Extinction rate of an epidemic with temporary immunity

Each site of an infinite chain is empty (0) or holds a particle (infected, I, or recovered and immune, R). Strings of adjacent sites change as follows:
I → R at rate 1
R → 0 at rate 1
I0 → II and 0I → II at rate 1.5 each
I → 0 at rate 0.5
IR → II and RI → II at rate 1 each
Bound the gap α above the empty state: the supremum of the rates at which the mean particle number decays exponentially from every finite start.

Bounds are rounded outwards (lower ones down, upper ones up). The percentage width comes from the printed bounds.

Let [w] count the occurrences of a pattern w, with * for any site, and let a prime denote the expected rate of change. Empty sites can be eliminated, as in [I0] = [I] − [II] − [IR]. Then
[I]′ = 1.5[I] − 3[II] − 0.5[IR] − 0.5[RI]
[R]′ = [I] − [R] − [IR] − [RI]

Lower bounds. These equations need not close. It is enough to find a combination F, at least a multiple of the particle number, with F′ ≤ −γF in every finite configuration; then α ≥ γ.
- F = 50[I] + [R] has F′ = 76[I] − [R] − 150[II] − 26[IR] − 26[RI]. On the configurations I, R, II, IR, RI, RR, −F′/F is −1.52, 1.00, −0.02, −0.96, −0.96, 1.00. In general −F′ + 1.52F = 2.52[R] + 150[II] + 26[IR] + 26[RI] ≥ 0, which does not show decay.

Upper bounds. Ending the process once its particles span more than 2 sites only speeds the decay. The shapes I, R, II, IR, RI, RR then have the generator G = [[−4.5,1,3,0,0,0], [0,−1,0,0,0,0], [1,0,−6,1,1,0], [1,0.5,1,−5,0,1], [1,0.5,1,0,−5,1], [0,2,0,0,0,−2]]. The vector f = (7, 10, 5, 9, 9, 20) has −Gf = (6.5, 10, 5, 8, 8, 20) ≤ 1.00f, so α ≤ 1.00. Widths 1, 2, 3, 5, 7 with f optimized give 1.01, 1.00, 1.00, 0.810, 0.532 (the last in 2 s).

An F with F′ ≥ −γF likewise gives α ≤ γ. Linear programs over the patterns up to each length, verified in integers, give:
length | α ≥ | α ≤ | seconds
1 | fails (≈ −1.5) | 1.00 | 0.2
2 | 0.0932 | 0.725 | 0.2
3 | 0.215 | 0.521 | 0.3
4 | 0.247 | 0.428 | 0.8
5 | 0.259 | 0.376 | 7

So 0.259 ≤ α ≤ 0.376, a width of 31% of the upper bound. Of the lengths tried, 2 is the first to prove exponential extinction.